Proving Temple's hypothesis for ¹A₁, ³A₁ and ³B₂ in LiH₂³⁺ (equilateral triangle, R = 0.8 bohr)

Two electrons move in the continuum around fixed nuclei: Li, H(1) and H(2) form an equilateral triangle of side R, where R = 0.8. In atomic units Ĥ = h₁ + h₂ + 1/r₁₂, with h = −∇²/2 − 3/r_Li − 1/r_H(1) − 1/r_H(2). Energies omit the nuclear repulsion, 1/0.8 + 2·3/0.8 = 8.75. The point group is C2v, with Li at (0, 0, 0.28), H(1) at (0, 0.40, −0.42) and H(2) at (0, −0.40, −0.42). In each of the sectors ¹A₁ (totally symmetric), ³A₁ and ³B₂ (transforming like y), the levels are E₀ ≤ E₁ ≤ …, with each multiplet counted once. How much repulsion must a bound on E₁ keep for Temple's inequality to bound E₀?

Bounds are rounded outwards (lower ones and ρ down, upper ones up). Gaps and widths come from the printed numbers, and the gaps are rounded up.

For a normalized ψ of K symmetrized correlated Gaussians, λ = ⟨Ĥ⟩ is an upper bound and r = (Ĥ − λ)ψ is the residual. If λ < ρ ≤ E₁, then (Ĥ − E₀)(Ĥ − ρ) ≥ 0, which gives Temple's E₀ ≥ λ − ‖r‖²/(ρ − λ). Even with half its kinetic energy, h is certified to stay above −11.8. So with T the electrons' kinetic energy and any s > 0, Ĥ + c ≥ (T + s)/2 for c = 23.6 + s/2. Dividing the product by Ĥ + c discounts the residual's short wavelengths, and gives the weighted bound E₀ ≥ λ − μ(ρ + c)/(ρ − λ) for a certified μ ≥ 2⟨r|(T + s)⁻¹|r⟩. Both norms are rounded up far enough to cover the rounding of λ.

The states of h below −1.01 are counted by the eigenvalues above 1 of its Birman–Schwinger kernel. Expanding that in 1518 Sturmians, with a bound on the rest, shows that eigenvalue number 15 is at most 0.899, so there are only 14: 7×a₁ + 3×b₂ + 3×b₁ + a₂. Gaussian orbitals |i⟩ approximate those, and 5×a₁ + 3×b₂ + 3×b₁ + a₂ more, marked °, allow for correlation. Bounds on their residuals prove h ≥ Σ eᵢ|i⟩⟨i| − 1.01(1 − P), where P projects on all 26. These are the main ones used below, with their radius about the centre of charge, their mean inverse distance from each kind of centre (which shows where they sit) and their e:

orbital | √⟨r²⟩ | ⟨1/r_Li⟩ | ⟨1/r_H(1)⟩ | e
1a₁ | 0.583 | 2.98 | 1.37 | −7.078
2a₁ | 1.05 | 1.32 | 1.40 | −3.421
1b₂ | 1.20 | 1.04 | 1.13 | −2.921
1b₁ | 1.30 | 1.00 | 0.88 | −2.658
3a₁ | 1.7 | 0.91 | 0.65 | −2.289
4a₁ | 2.5 | 0.58 | 0.60 | −1.466
2b₂ | 2.1 | 0.59 | 0.61 | −1.444
5a₁ | 2.3 | 0.56 | 0.55 | −1.407
3b₂ | 2.8 | 0.49 | 0.50 | −1.317
7a₁ | 3.5 | 0.45 | 0.36 | −1.123
8a₁° | 2.3 | 0.79 | 0.98 | −0.596
11a₁° | 1.9 | 1.92 | 0.98 | 0.063
6b₁° | 1.0 | 2.12 | 1.14 | 2.684
12a₁° | 0.89 | 3.70 | 1.43 | 3.388

Without repulsion a configuration has its bare energy, the sum of its e. A state with an electron outside P is only known to lie above −7.078 − 1.01 = −8.088, a ceiling on every bound from these orbitals. Bazley's projection restores part of the repulsion: by Cauchy–Schwarz, 1/r₁₂ is at least the operator that is (Q r₁₂ Q)⁻¹ on a set Q of configurations and 0 elsewhere, so that replacement lowers every level. A bound is set either by an eigenvalue of the matrix inside Q or by something left outside. Q starts from the lowest two configurations. Each later step adds the lowest one outside if that holds the bound down, and otherwise the one that gains most at that step. The first few give a certificate: with their bare energies D on a diagonal and a rounded matrix M ≥ Q r₁₂ Q, completing squares in D + M⁻¹ − x leaves as many negative ones as there are eigenvalues below x. That is done with the exact M⁻¹ and shown rounded, without terms under 0.0005, and rounding M and x can leave it a little below the table's row for the same configurations. The conclusions use each table's last row, and not these short certificates. Each table also shows how far below λ the two bounds on E₀ fall with that ρ, rounded up.

¹A₁ has 12·13/2 (a₁⊗a₁) + 6·7/2 (b₂⊗b₂) + 6·7/2 (b₁⊗b₁) + 2·3/2 (a₂⊗a₂) = 123 configurations. With K = 256 (76 s), λ = −12.39401549, ‖r‖² = 0.299, s = 5, c = 26.1 and μ = 1.24×10⁻⁶.

added to Q | its bare energy | ρ set by | ρ | ρ − λ | Temple gap | weighted gap
nothing |  | 1a₁ 2a₁ | −10.499 | 1.89501549 | 0.158 | 0.00001021
(1a₁)² | −7.078 − 7.078 = −14.156 | 1a₁ 2a₁ | −10.499 | 1.89501549 | 0.158 | 0.00001021
1a₁ 2a₁ | −7.078 − 3.421 = −10.499 | Q's matrix | −9.517 | 2.87701549 | 0.104 | 0.00000715
1a₁ 4a₁ | −7.078 − 1.466 = −8.544 | Q's matrix | −9.488 | 2.90601549 | 0.103 | 0.00000709
1a₁ 8a₁° | −7.078 − 0.596 = −7.674 | Q's matrix | −9.454 | 2.94001549 | 0.102 | 0.00000703
1a₁ 12a₁° | −7.078 + 3.388 = −3.690 | Q's matrix | −9.416 | 2.97801549 | 0.101 | 0.00000695
1a₁ 5a₁ | −7.078 − 1.407 = −8.485 | Q's matrix | −9.411 | 2.98301549 | 0.101 | 0.00000694
all 123 |  | Q's matrix | −9.348 | 3.04601549 | 0.0982 | 0.00000682

Dropping the repulsion already gives ρ > λ. For the first three, with x = −9.49:

rows of M | rows of M⁻¹, to four decimals | diagonal of D + M⁻¹ − x
0.712  −0.123  −0.030 | 1.4374  0.1805  0.0404 | −3.2286
−0.123  1.049  −0.310 | 0.1805  1.0130  0.1304 | 0.0040
−0.030  −0.310  2.450 | 0.0404  0.1304  0.4252 | 1.3712

The quadratic form is about −3.229(v₁ − 0.056v₂ − 0.013v₃)² + 1.372(v₃ + 0.097v₂)² + 0.0012v₂². Outside Q nothing is below 1a₁ 3a₁ at −9.367, so E₁ ≥ −9.49, against the table's −9.488.

³A₁ has 12·11/2 (a₁⊗a₁) + 6·5/2 (b₂⊗b₂) + 6·5/2 (b₁⊗b₁) + 2·1/2 (a₂⊗a₂) = 97 configurations. With K = 256 (72 s), λ = −9.5905478, ‖r‖² = 0.295, s = 5, c = 26.1 and μ = 4.99×10⁻⁶.

added to Q | its bare energy | ρ set by | ρ | ρ − λ | Temple gap | weighted gap
nothing |  | 1a₁ 3a₁ | −9.367 | 0.2235478 | 1.32 | 0.0003736
1a₁ 2a₁ | −7.078 − 3.421 = −10.499 | 1a₁ 3a₁ | −9.367 | 0.2235478 | 1.32 | 0.0003736
1a₁ 3a₁ | −7.078 − 2.289 = −9.367 | Q's matrix | −8.766 | 0.8245478 | 0.358 | 0.0001050
1a₁ 7a₁ | −7.078 − 1.123 = −8.201 | Q's matrix | −8.752 | 0.8385478 | 0.352 | 0.0001033
1a₁ 11a₁° | −7.078 + 0.063 = −7.015 | Q's matrix | −8.729 | 0.8615478 | 0.343 | 0.0001007
2a₁ 3a₁ | −3.421 − 2.289 = −5.710 | Q's matrix | −8.727 | 0.8635478 | 0.342 | 0.0001004
1b₁ 6b₁° | −2.658 + 2.684 = 0.026 | Q's matrix | −8.725 | 0.8655478 | 0.341 | 0.0001002
all 97 |  | Q's matrix | −8.708 | 0.8825478 | 0.335 | 0.0000984

Dropping the repulsion already gives ρ > λ. For the first three, with x = −8.753:

rows of M | rows of M⁻¹, to four decimals | diagonal of D + M⁻¹ − x
1.240  −0.065  −0.015 | 0.8083  0.0337  0.0082 | −0.9377
−0.065  1.671  −0.449 | 0.0337  0.6225  0.0846 | 0.0085
−0.015  −0.449  3.310 | 0.0082  0.0846  0.3136 | 0.8656

The quadratic form is about −0.938(v₁ − 0.036v₂ − 0.009v₃)² + 0.866(v₃ + 0.098v₂)² + 0.0014v₂². Outside Q nothing is below 1a₁ 4a₁ at −8.544, so E₁ ≥ −8.753, against the table's −8.752.

³B₂ has 12·6 (a₁⊗b₂) + 6·2 (b₁⊗a₂) = 84 configurations. With K = 256 (74 s), λ = −9.1374322, ‖r‖² = 0.240, s = 5, c = 26.1 and μ = 5.81×10⁻⁶.

added to Q | its bare energy | ρ set by | ρ | ρ − λ | Temple gap | weighted gap
nothing |  | 1a₁ 2b₂ | −8.522 | 0.6154322 | 0.390 | 0.0001660
1a₁ 1b₂ | −7.078 − 2.921 = −9.999 | 1a₁ 2b₂ | −8.522 | 0.6154322 | 0.390 | 0.0001660
1a₁ 2b₂ | −7.078 − 1.444 = −8.522 | 1a₁ 3b₂ | −8.395 | 0.7424322 | 0.324 | 0.0001386
1a₁ 3b₂ | −7.078 − 1.317 = −8.395 | ceiling | −8.088 | 1.0494322 | 0.229 | 0.0000998

Dropping the repulsion already gives ρ > λ. For the first three, with x = −8.037:

rows of M | rows of M⁻¹, to four decimals | diagonal of D + M⁻¹ − x
1.306  −0.011  −0.320 | 0.7883  0.0046  0.0921 | −1.1737
−0.011  2.058  −0.009 | 0.0046  0.4859  0.0021 | 0.0009
−0.320  −0.009  2.739 | 0.0921  0.0021  0.3759 | 0.0179

The quadratic form is about −1.174(v₁ − 0.004v₂ − 0.078v₃)² + 0.0251(v₃ + 0.100v₂)² + 0.0007v₂². Outside Q nothing is below the ceiling at −8.088, so E₁ ≥ −8.088.

Below, E₀ is enclosed by λ and the smallest gap. Separate Ritz calculations bound E₁ from above. The width of E₀'s enclosure is given relative to the ionization energy (the ion's ground energy, from a separate trial function, less this level's upper bound: −7.077 + 12.394 = 5.317 for ¹A₁, −7.077 + 9.590 = 2.513 for ³A₁, −7.077 + 9.137 = 2.060 for ³B₂).

sector | leading configurations of E₀ → E₁ (uncertified) | E₀ | width | E₁ | E₁ − E₀
¹A₁ | (1a₁)² (97%) → 1a₁ 2a₁ (93%) | [−12.39402231, −12.39401549] | 0.00013% | [−9.348, −9.280] | [3.046, 3.115]
³A₁ | 1a₁ 2a₁ (98%) → 1a₁ 3a₁ (97%) | [−9.5906462, −9.5905478] | 0.0039% | [−8.708, −8.696] | [0.882, 0.895]
³B₂ | 1a₁ 1b₂ (98%) → not identified | [−9.1375320, −9.1374322] | 0.0048% | [−8.088, −7.960] | [1.049, 1.178]

The second Ritz value of ψ's Gaussians, −7.955 in ³B₂, is above E₁ and would be a false ρ. The lowest triplet is ³A₁, as the same methods give ³B₂ ≥ −9.1375320, ³B₁ ≥ −8.925 and at least −8.088 in every other sector.